Ising model on the checkerboard lattice, with J₁, J₂, J₃ and J₅′

The infinite checkerboard lattice consists of the integer points (x, y) with x + y odd, with metric R² = x² + y². Only symmetries that also keep the grid of points with x and y both even count. Each site has a spin σ = ±1, and H = Σ J σᵢσⱼ, counting each pair once, with couplings labelled by symmetry class.

class | R² | example | pairs per site
1 | 2 | (1,0) to (0,1) | 2
2 | 4 | (−1,0) to (1,0) | 1
3 | 8 | (−1,0) to (1,2) | 2
5′ | 16 | (0,1) to (4,1) | 1

Bound the ground-state energy per site, E₀, for (J₁, J₂, J₃, J₅′) = (5, 1, 1, 3), (−4, 1, 1, 1), (3, 2, 1, −3) and (8, −5, 4, 2).

With spatial averages C = ⟨σᵢσⱼ⟩, the energy per site is E = 2J₁C₁ + J₂C₂ + 2J₃C₃ + J₅′C₅′. An inequality that holds in every state of a small cluster can be averaged over all the cluster's symmetry images. That makes it a linear constraint on these moments in any configuration, periodic or not. Below, a, b, c, … are the values on a cluster's sites, in order, and brackets give the classes of their pairs. Each step adds a constraint that the last optimum violates, and minimizes E again. The steps were picked from a wider search, with the final certificate known.

For (5, 1, 1, 3), E = 10C₁ + C₂ + 2C₃ + 3C₅′. Term by term, E ≥ −16 at the moments (C₁, C₂, C₃, C₅′) = (−1, −1, −1, −1).
On the straight row a (0,−1), b (1,0), c (2,1) [ab, bc in class 1; ac in 3], ⟨(a+b+c)²⟩ = 3 + 4C₁ + 2C₃ ≥ 1, as the sum is odd, so L₁ = 1 + 2C₁ + C₃ ≥ 0. It was −2 at the last optimum; now linear programming gives E ≥ −12 at (−1, −1, 1, −1).
On the right triangle a (0,−1), b (−2,1), c (2,1) [ab, ac in 3; bc in 5′], (b+c−a)² ≥ 1 gives L₂ = 1 − 2C₃ + C₅′ ≥ 0. It was −2; now E ≥ −9 at (−1/2, −1, 0, −1).
On (−1,0), (1,0), (0,1) [ac, bc in 1; ab in 2], (a+b+c)² ≥ 1 gives L₃ = 1 + 2C₁ + C₂ ≥ 0. It was −1; now E ≥ −8 at (−1/2, 0, 0, −1).
The certificate is E + 8 = 4L₁ + L₂ + L₃ + 2(1 + C₅′), in which no term is negative. From above, a search of periodic cells suggests σ = −1 only where 3x + y ≡ 1, 3 mod 8 (8-site cell). Per cell 12 of 16, 4 of 8, 8 of 16 and 8 of 8 pairs are antiparallel, which matches the optimum, so E₀ = −8.
Relative to the ordering energy (a uniformly random configuration’s energy minus this one’s), 8, the gap went 100%, 50%, 13%, 0, and dropping one constraint reopens it to 75% (L₁), 25% (L₂) or 13% (L₃). As C₃ = −(1/2)L₂ + (1/2)(1 + C₅′), any configuration within ε of E₀ has −(1/2)ε ≤ C₃ ≤ (1/4)ε.

For (−4, 1, 1, 1), E = −8C₁ + C₂ + 2C₃ + C₅′. With L₁ to L₃, E ≥ −12 at (1, −1, −1, −1).
On the sites of L₁, (a−b+c)² ≥ 1 gives L₄ = 1 − 2C₁ + C₃ ≥ 0. It was −2; now E ≥ −6 at (1, −1, 1, 1).
On the sites of L₃, (a+b−c)² ≥ 1 gives L₅ = 1 − 2C₁ + C₂ ≥ 0. It was −2; now E ≥ −5 at (1/2, 0, 0, −1).
The certificate is E + 5 = (1/2)L₂ + 3L₄ + L₅ + (1/2)(1 + C₅′). Take σ = −1 only where x − y ≡ 1, 3 mod 8 (8-site cell). Per cell 4 of 16, 4 of 8, 8 of 16 and 8 of 8 pairs are antiparallel, which matches the optimum, so E₀ = −5.
Relative to the ordering energy, 5, the gap went 140%, 20%, 0, and dropping one constraint reopens it to 20% (L₂), 100% (L₄) or 20% (L₅). For general couplings the multipliers are (−J₁ − J₂ − 2J₃)/2 on L₂, −J₁ − J₂ on L₄, J₂ on L₅ and (J₁ + J₂ + 2J₃ + 2J₅′)/2 on (1 + C₅′). Varying J₂ alone, the proof holds for 0 ≤ J₂ ≤ 2. Below 0 the structure is beaten by σ = +1 everywhere, with moments (1, 1, 1, 1).

For (3, 2, 1, −3), E = 6C₁ + 2C₂ + 2C₃ − 3C₅′. With L₁ to L₅, E ≥ −7 at (0, −1, −1, 1).
The certificate is E + 7 = 2L₁ + L₃ + (1 + C₂) + 3(1 − C₅′). Take σ = −1 only at (1,0), (0,1), (2,1), (1,2), with periods (4,0), (0,4) (8-site 2×2 cell). Per cell 8 of 16, 8 of 8, 16 of 16 and 0 of 8 pairs are antiparallel, which matches the optimum, so E₀ = −7.
Relative to the ordering energy, 7, dropping one constraint reopens the gap to 29% (L₁) or 29% (L₃). The simpler choice of σ = −1 only where x ≡ 0 mod 2 (2-site cell) has moments (−1, 1, 1, 1), so the certificate's nonzero term is 1 + C₂ = 2, and it lies 2 above the lower bound.

For (8, −5, 4, 2), E = 16C₁ − 5C₂ + 8C₃ + 2C₅′. With L₁ to L₅, E ≥ −15 at (−1/2, 1, 0, −1).
On a (3,0), b (1,0), c (0,1), d (4,1) [bc, da in 1; ab in 2; cd in 5′], one of a = b, b ≠ c, c ≠ d, d ≠ a must fail. Their failure rates obey (1 − C₂)/2 + 2(1 + C₁)/2 + (1 + C₅′)/2 ≥ 1, or L₆ = 2 + 2C₁ − C₂ + C₅′ ≥ 0. It was −1, but (0, 1, −1, −1) still reaches −15.
On the sites of L₂, (a+b+c)² ≥ 1 gives L₇ = 1 + 2C₃ + C₅′ ≥ 0. It was −2; now E ≥ −41/3 at (−1/3, 1, −1/3, −1/3).
On (1,0), (3,0), (0,1) [ac in 1; ab in 2; bc in a further class 4, with R² = 10], (a−b+c)² ≥ 1 gives 1 + C₁ − C₂ − C₄ ≥ 0. On a (0,−1), b (−1,0), c (−2,1), d (2,1), e (1,2) [ab, bc, de in 1; ac, ad, be in 3; ae, bd, ce in 4; cd in 5′], ⟨(a+b+c+d+e)²⟩ = 5 + 6C₁ + 6C₃ + 2C₅′ + 6C₄ ≥ 1, so 2 + 3C₁ + 3C₃ + C₅′ + 3C₄ ≥ 0. Adding these two with weights 3 and 1 cancels C₄ and leaves L₈ = 5 + 6C₁ − 3C₂ + 3C₃ + C₅′ ≥ 0. It was −4/3; now E ≥ −81/7 at (−3/7, 3/7, −1/7, −5/7).
On a (1,−2), b (0,−1), c (2,−1), d (−1,0), e (1,0), f (3,0), g (−2,1), k (0,1), l (2,1), m (4,1), o (−1,2), p (1,2), r (3,2), s (0,3), t (2,3), u (1,4), add these lines, whose means follow the arrows:
  8(ek + el + kp + lp) + 5(ab + ac + be + ce + dg + dk + fl + fm + go + ko + lr + mr + ps + pt + su + tu) + 4(bd + cf + os + rt) → 128C₁
  −3(bk + cl + de + ef + ks + lt + op + pr) → −24C₂
  7(bl + ck + dp + eo + er + fp + kt + ls) + 4(ad + af + bg + cm + gs + mt + ou + ru) → 88C₃
  8(ap + eu + gl + km) → 32C₅′
  2(ae + gk + lm + pu) − 4(ep + kl) → 0, in a further class 2′, with R² = 4
  4(br + co + dt + fs) − 4(ag + am + gu + mu) → 0, in a further class 6, with R² = 18
Over 2¹⁶ states the least sum is −96, so L₉ = 12 + 16C₁ − 3C₂ + 11C₃ + 4C₅′ ≥ 0. It was −4/7; now E ≥ −173/15 at (−7/15, 7/15, −1/15, −3/5).
The certificate is E + 173/15 = (8/3)L₁ + (1/5)L₆ + (23/15)L₈ + (1/15)L₉. Take σ = −1 only where 4x − y ≡ 0, 1, 2, 3, 7, 8, 9, 10, 11, 16, 18, 20, 22, 24, 29 mod 30 (30-site cell). Per cell 44 of 60, 8 of 30, 32 of 60 and 24 of 30 pairs are antiparallel, which matches the optimum, so E₀ = −173/15.
Relative to the ordering energy, 173/15, the gap went 30%, 30%, 18%, 0.33%, 0, and dropping one constraint reopens it to 14% (L₁), 0.51% (L₆), 15% (L₈) or 0.33% (L₉). For general couplings the multipliers are (5J₁ + 2J₂ − 4J₃ − 3J₅′)/3 on L₁, (3J₁ + J₂ − 6J₃ + 3J₅′)/5 on L₆, (2J₃ − J₁ − 7J₂ − 6J₅′)/15 on L₈ and (J₂ + 4J₃ + 3J₅′ − 2J₁)/15 on L₉. Varying J₅′ alone, the proof holds for 5/3 ≤ J₅′ ≤ 14/3. Below 5/3 the structure is beaten by σ = −1 only where x ≡ 0 mod 2 (2-site cell), with moments (−1, 1, 1, 1).

The searches whose results were kept took 1 s.